Flux 0 or π in the extended Hubbard model on the two-leg ladder

Spin-½ electrons move on an infinite one-dimensional lattice with sites A and B in each cell. Each cell's bonds, with the far end's cell offset in brackets, are of two types:
  α (legs): A–A(1), B–B(1)
  β (rungs): A–B
Each site has three bonds.

  H = Σ_bonds [−t T_ij + V n_i n_j] + Σ_sites U d_i,

with T_ij = Σ_σ (c†_iσ c_jσ + h.c.), n_i = n_i↑ + n_i↓ and d_i = n_i↑ n_i↓. Here t = 1, V = 2 and U = 3. In a second model t has the opposite sign on A–A(1), in every cell. Which has the lower ground-state energy per site e, at n = 1/4, 1/2, 1, 5/4 and 3/2 electrons per site?

Bounds are rounded outwards (lower ones down, upper ones up), and a tiny safety margin can shift even round values. Gaps come from the printed numbers.

Only the product of signs around a ring matters. The mean diagonal element of the k-th power of the matrix −t_ij sums closed walks of k steps. For k = 2 to 6 it is 3, 0, 19, 0 and 141 in the first model, and 3, 0, 11, 0 and 45 in the second, so rings of four sites tell them apart.

Lower bounds come from Anderson's argument. In a symmetry-averaged state equivalent terms have equal means, so one cell of H − μ Σ n_i has the same mean as any cluster operator h with the same total coefficient for each type of term. That mean is at least the lowest level of h over all particle numbers. All sites are equivalent. In the second model the symmetries may change signs of c, so within a type a hopping on a reversed bond counts with a minus sign. The coefficients are optimized on the sites A0 A1 B1 A2, and then on A0 B0 A1 B1 A2 B2 A3 B3, there with T_ij and S_i·S_j allowed on further pairs (S_i the spin at i), in 6 s a point. Sites are named by position, so B1 is site B of cell 1. Upper bounds are from matrix-product states of bond dimension up to 56. The gap between the two is given relative to the energy that the upper bound gains over uncorrelated sites, filled at random so as to minimize just the on-site terms.

For the first model at n = 1, with sites numbered from 1 as listed, the coefficients on four sites, at μ = 7.5, round to
  h = −2(T_12 + T_24)/2 − T_23 + 4.93(d_1 + d_4)/2 − 1.4 d_2 + 2.47 d_3 + 4(n_1 n_2 + n_2 n_4)/2 + 2 n_2 n_3 − 6.47(n_1 + n_4)/2 − 5.3 n_2 − 3.23 n_3.
With 0, 1, 2, … electrons the lowest levels are about 0.00, −6.28, −13.054, −12.78, −13.054, −12.78, −13.054, −6.28, 0.00. The proved minimum gives e ≥ [−13.0541 + 7.5 × 2]/2 ≥ 0.972. A separate certificate, not shown, has less rounded coefficients, and its own minimum over all particle numbers gives 0.973.

The table's other lower bounds, including all those on 8 sites, come from separate certificates that are not shown. Unless stated otherwise, what follows uses the better lower bound in each row.
n | model | lower bound, 4 sites | lower bound, 8 sites | upper bound | uncorrelated sites | gap
1/4 | first | −0.751 | −0.644 | −0.586 | 0.188 | 7.5%
1/4 | second | −0.751 | −0.508 | −0.450 | 0.188 | 9.1%
1/2 | first | −0.944 | −0.618 | −0.530 | 0.750 | 6.9%
1/2 | second | −0.944 | −0.545 | −0.444 | 0.750 | 8.5%
1 | first | 0.973 | 1.092 | 1.101 | 3.000 | 0.47%
1 | second | 0.973 | 1.051 | 1.073 | 3.000 | 1.1%
5/4 | first | 3.423 | 3.814 | 3.938 | 5.438 | 8.3%
5/4 | second | 3.423 | 3.792 | 3.912 | 5.438 | 7.9%
3/2 | first | 6.556 | 6.882 | 6.970 | 8.250 | 6.9%
3/2 | second | 6.556 | 6.955 | 7.056 | 8.250 | 8.5%

The second energy minus the first lies, at
  n = 1/4: between −0.508 + 0.586 = 0.078 and −0.450 + 0.644 = 0.194, so the first model is lower.
  n = 1/2: between −0.545 + 0.530 = −0.015 and −0.444 + 0.618 = 0.174, so these bounds do not decide. The trial energies differ by 0.086.
  n = 1: between 1.051 − 1.101 = −0.05 and 1.073 − 1.092 = −0.019, so the second model is lower.
  n = 5/4: between 3.792 − 3.938 = −0.146 and 3.912 − 3.814 = 0.098, so these bounds do not decide. The trial energies differ by −0.026.
  n = 3/2: between 6.955 − 6.970 = −0.015 and 7.056 − 6.882 = 0.174, so these bounds do not decide. The trial energies differ by 0.086.
The 4-site bound has no ring in it, so it cannot tell the models apart. By continuity the two energies cross between n = 1/4 and 1.